Bottom of the lowest band, from local energies, in a face-centred cubic lattice with space group F4̄3c

A particle in the infinite continuum has H = −∇² + V, where

V = −12 C₁ + 2.5 C₂
C₁ = sin 2x sin 2y sin 2z
C₂ = cos 5x cos 3y cos z − cos 5x cos y cos 3z + cyclic

Lengths are in units of a/2π and energies of (2πħ/a)²/2m, for a cube of side a. Reciprocal vectors G = (h, j, l) have integer entries that are all even or all odd, and |G|² = h² + j² + l². Bound the least energy E₀, which is measured from V's mean. “+ cyclic” adds the two images, under x → y → z → x, of all the terms before it in its sum.

Bounds are rounded outwards (lower ones down, upper ones up). Percentages come from the printed numbers.

Term by term V ≥ −(12×1 + 2.5×6) = −27, and subdividing the cell proves V ≥ v = −12.1. To improve on E₀ ≥ −12.1, write H = (∇ + ∇S)†·(∇ + ∇S) + ε, with S real and periodic. Here ε = V + ∇²S − |∇S|² is the local energy of exp(−S). The first term is nonnegative and annihilates exp(−S), so min ε ≤ E₀ ≤ max ε (Barta).

Build S from C₁. Each symmetrized wave C below has −∇²C = tC, so its coefficient in ∇Cᵢ·∇Cⱼ is that in CᵢCⱼ times (tᵢ + tⱼ − t)/2.

wave | t | size at most
C₁ | 12 | 1
C₂ | 35 | 6
C₃ = cos 4x + cos 4y + cos 4z | 16 | 3
C₄ = cos(4x + 4y) + cos(4x − 4y) + cyclic | 32 | 6
C₅ = cos 4x cos 4y cos 4z | 48 | 1

C₁² = 1/8 − (1/8) C₃ + (1/16) C₄ − (1/8) C₅, so |∇C₁|² = 3/2 − (1/2) C₃ − (1/4) C₄ + (3/2) C₅

For S = s₁C₁, ε has mean −1.5 s₁², and its terms include C₁ times −12 − 12 s₁ and C₂ times 2.5.

The coefficient −1 would make ∇²S cancel those terms of V. Taking just that, S = −C₁ gives
ε = −1.5 + 2.5 C₂ + 0.5 C₃ + 0.25 C₄ − 1.5 C₅.
The waves add up to at most 19.500 in size, so E₀ ≥ −21.00, which is no better than v.

Tuned for the true minimum, S = −0.51 C₁ gives
ε = −0.39015 − 5.88 C₁ + 2.5 C₂ + 0.13005 C₃ + 0.065025 C₄ − 0.39015 C₅.
Subdivision proves −8.51 ≤ ε ≤ 7.5 everywhere.

Since min ε is concave in S, it can be maximized numerically, and then proved by subdivision. The listed waves join S in order of their terms' sizes in the last ε above. The shortfall is measured from the upper end of −1.678 ≤ E₀ ≤ −1.677, which Ritz's method and a Schur complement give in 444 fully symmetric functions (the ground state is positive, so it has that symmetry).

waves in S | rounded coefficient of C₁ | E₀ ≥ | relative shortfall | time
C₁ | −0.51 | −8.51 | 407% | 0.2 s
+ C₂, C₃ | −0.77 | −3.04 | 81% | 0.6 s
+ C₄, C₅ | −0.89 | −2.63 | 57% | 0.6 s
+ 5 more from the previous row's ε | −0.94 | −2.28 | 36% | 1.0 s

Add one wave to C₁ and optimize again. C₂ with a rounded coefficient of 0.057 gives E₀ ≥ −3.43 (removing 74% of the shortfall) and C₄ with 0.030 gives −7.41 (16%). C₃ and C₅ each remove little or nothing.

Second-order perturbation theory gives −12²×(1/8)/12 − 2.5²×(3/4)/35 ≈ −1.634, which is provably too high, by about 2.6% of |E₀|.